A Peierls distortion of the Hubbard model with exchange on the sawtooth chain at n = 5/4

Spin-½ electrons move on an infinite one-dimensional lattice with sites A, B, C and D in each cell. Each cell's bonds, with the far end's cell offset in brackets, are of two types:
  α (base): A–C, C–A(1)
  β (teeth): A–B, B–C, C–D, D–A(1)
Coordination numbers are 4 for A and C, and 2 for B and D.

  H = Σ_bonds [−t T_ij + J S_i·S_j] + Σ_sites U d_i,

with T_ij = Σ_σ (c†_iσ c_jσ + h.c.), n_i = n_i↑ + n_i↓, d_i = n_i↑ n_i↓ and S_i the spin at i. Here t = 1, J = 2 and U = 4. There are n = 5/4 electrons per site, or 5 per cell, and e is the ground-state energy per site. A static distortion multiplies t by 1 + u on A–C, and by 1 − u on C–A(1), at an elastic cost Ku² per site, with |u| ≤ 1. For which K does the minimum of Φ = e(u) + Ku² provably lie at u ≠ 0, and where?

Bounds on e, Φ and |u| are rounded outwards (lower ones down, upper ones up), and the limits on K down. Gaps come from the printed numbers.

Lower bounds come from Anderson's argument. In a symmetry-averaged state equivalent terms have equal means, so one cell of H − μ Σ n_i has the same mean as any cluster operator h with the same total coefficient for each type of term. That mean is at least the lowest level of h over all particle numbers, or the sum of these if several clusters share h. The equivalent sites are A ~ C and B ~ D. At u ≠ 0 only the symmetries that keep the distortion count, so some types split. The coefficients are optimized on the sites A0 B0 C0 D0 (I) and B0 C0 D0 A1 (II), and then on A0 B0 C0 D0 A1 B1 C1, in 0.9 s a point. Sites are named by position, so B1 is site B of cell 1. Upper bounds are from matrix-product states of bond dimension up to 56. The gap between the two is given relative to the energy 1.185 that the undistorted trial state gains over uncorrelated sites, filled at random so as to minimize just the on-site terms. At u = 0 these have energy 1.000.

At u = 0, with sites numbered from 1 as listed, the coefficients on four sites, at μ = 4.18, round to
  h on I = −1.2 T_13 − 1.08 T_12 − 1.15 T_23 − 0.17 T_34 + 2.4 S_1·S_3 + 2.16 S_1·S_2 + 2.24 S_2·S_3 + 0.4 S_3·S_4 + 2.41 d_1 + 2.39 d_3 + 4.39 d_2 + 0.4 d_4 − 2.47 n_1 − 2.54 n_3 − 4.59 n_2 − 0.42 n_4.
  h on II = −0.8 T_24 − 0.11 T_12 − 0.77 T_23 − 0.72 T_34 + 1.6 S_2·S_4 + 0.27 S_1·S_2 + 1.49 S_2·S_3 + 1.44 S_3·S_4 + 1.59 d_2 + 1.61 d_4 + 0.27 d_1 + 2.94 d_3 − 1.7 n_2 − 1.65 n_4 − 0.28 n_1 − 3.07 n_3.
With 0, 1, 2, … electrons the lowest levels are about 0.00, −5.79, −11.83, −13.02, −13.529, −13.535, −13.536, −11.56, −10.45 on I; 0.00, −3.87, −7.90, −8.70, −9.039, −9.047, −9.043, −7.73, −6.99 on II. The proved minima give e ≥ [−13.5356 − 9.0468 + 4.18 × 5]/4 ≥ −0.421. A separate certificate, not shown, has less rounded coefficients, and its own minima over all particle numbers give −0.418.

At u = 0.5, the coefficients on four sites, at μ = 4.27, round to
  h on I = −1.5 T_13 − 0.84 T_12 − 1.09 T_23 − 0.53 T_34 + 2 S_1·S_3 + 1.75 S_1·S_2 + 1.83 S_2·S_3 + 0.64 S_3·S_4 + 3.64 d_1 + 4.32 d_3 + 3.95 d_2 + 0.66 d_4 − 3.56 n_1 − 4.31 n_3 − 4.2 n_2 − 0.67 n_4.
  h on II = −0.5 T_24 − 0.07 T_12 − 0.74 T_23 − 0.73 T_34 + 2 S_2·S_4 + 0.42 S_1·S_2 + 1.86 S_2·S_3 + 1.5 S_3·S_4 − 0.23 d_2 + 0.27 d_4 + 0.05 d_1 + 3.34 d_3 − 0.23 n_2 − 0.44 n_4 − 0.07 n_1 − 3.6 n_3.
The levels are about 0.00, −6.38, −12.99, −15.31, −16.254, −16.256, −16.253, −14.57, −12.91 on I; 0.00, −3.95, −6.90, −6.981, −7.030, −7.029, −7.027, −5.81, −5.25 on II. The proved minima give e ≥ [−16.2565 − 7.0303 + 4.27 × 5]/4 ≥ −0.485. A separate certificate with less rounded coefficients gives −0.484.

The table's other lower bounds, including all those on 7 sites, come from separate certificates that are not shown. Unless stated otherwise, what follows uses the better lower bound in each row.
u | lower bound, 4 sites | lower bound, 7 sites | upper bound | gap
0 | −0.418 | −0.228 | −0.185 | 3.6%
0.1 | −0.420 | −0.235 | – | –
0.2 | −0.427 | −0.245 | −0.198 | 4.0%
0.3 | −0.438 | −0.261 | −0.213 | 4.1%
0.4 | −0.456 | −0.282 | −0.231 | 4.3%
0.5 | −0.484 | −0.306 | −0.252 | 4.6%
0.6 | −0.517 | −0.333 | −0.276 | 4.8%
0.8 | −0.600 | −0.396 | −0.330 | 5.6%
1 | −0.707 | −0.465 | – | –

The lattice distorts if some trial state has Φ below the lower bound at u = 0:
  u = 0.2: −0.198 is too high
  u = 0.3: −0.213 is too high
  u = 0.4: (−0.228 + 0.231)/0.4² proves it for K < 0.018
  u = 0.5: (−0.228 + 0.252)/0.5² proves it for K < 0.096
  u = 0.6: (−0.228 + 0.276)/0.6² proves it for K < 0.133
  u = 0.8: (−0.228 + 0.330)/0.8² proves it for K < 0.159
So u ≠ 0 for every K < 0.159. The bound from four sites would prove nothing. If the trial energy at u = 0 were exact, the limit would be 0.325.

A symmetry reverses u, and e is concave in u since H is linear in it. So between grid points e lies above the chords of the lower bounds. At K = 0.13 the best trial state has Φ ≤ −0.330 + 0.13 × 0.8² ≤ −0.246.
range of u | slope of the chord | Φ is at least | verdict
0 to 0.1 | −0.07 | −0.234 | excluded
0.1 to 0.2 | −0.1 | −0.240 | excluded
0.2 to 0.3 | −0.16 | −0.250 | possible
0.3 to 0.4 | −0.21 | −0.262 | possible
0.4 to 0.5 | −0.24 | −0.274 | possible
0.5 to 0.6 | −0.27 | −0.287 | possible
0.6 to 0.8 | −0.315 | −0.313 | possible
0.8 to 1 | −0.345 | −0.335 | possible
Solving for the crossings, and rounding outwards, leaves 0.26 ≤ |u| ≤ 1.

At K = 0.088, u = 0.8 gives Φ ≤ −0.273, which leaves 0.43 ≤ |u| ≤ 1. At K = 0.3, u = 0.2 gives Φ ≤ −0.186, which leaves |u| ≤ 0.91. At K = 0.8, u = 0 gives Φ ≤ −0.185, which leaves |u| ≤ 0.32.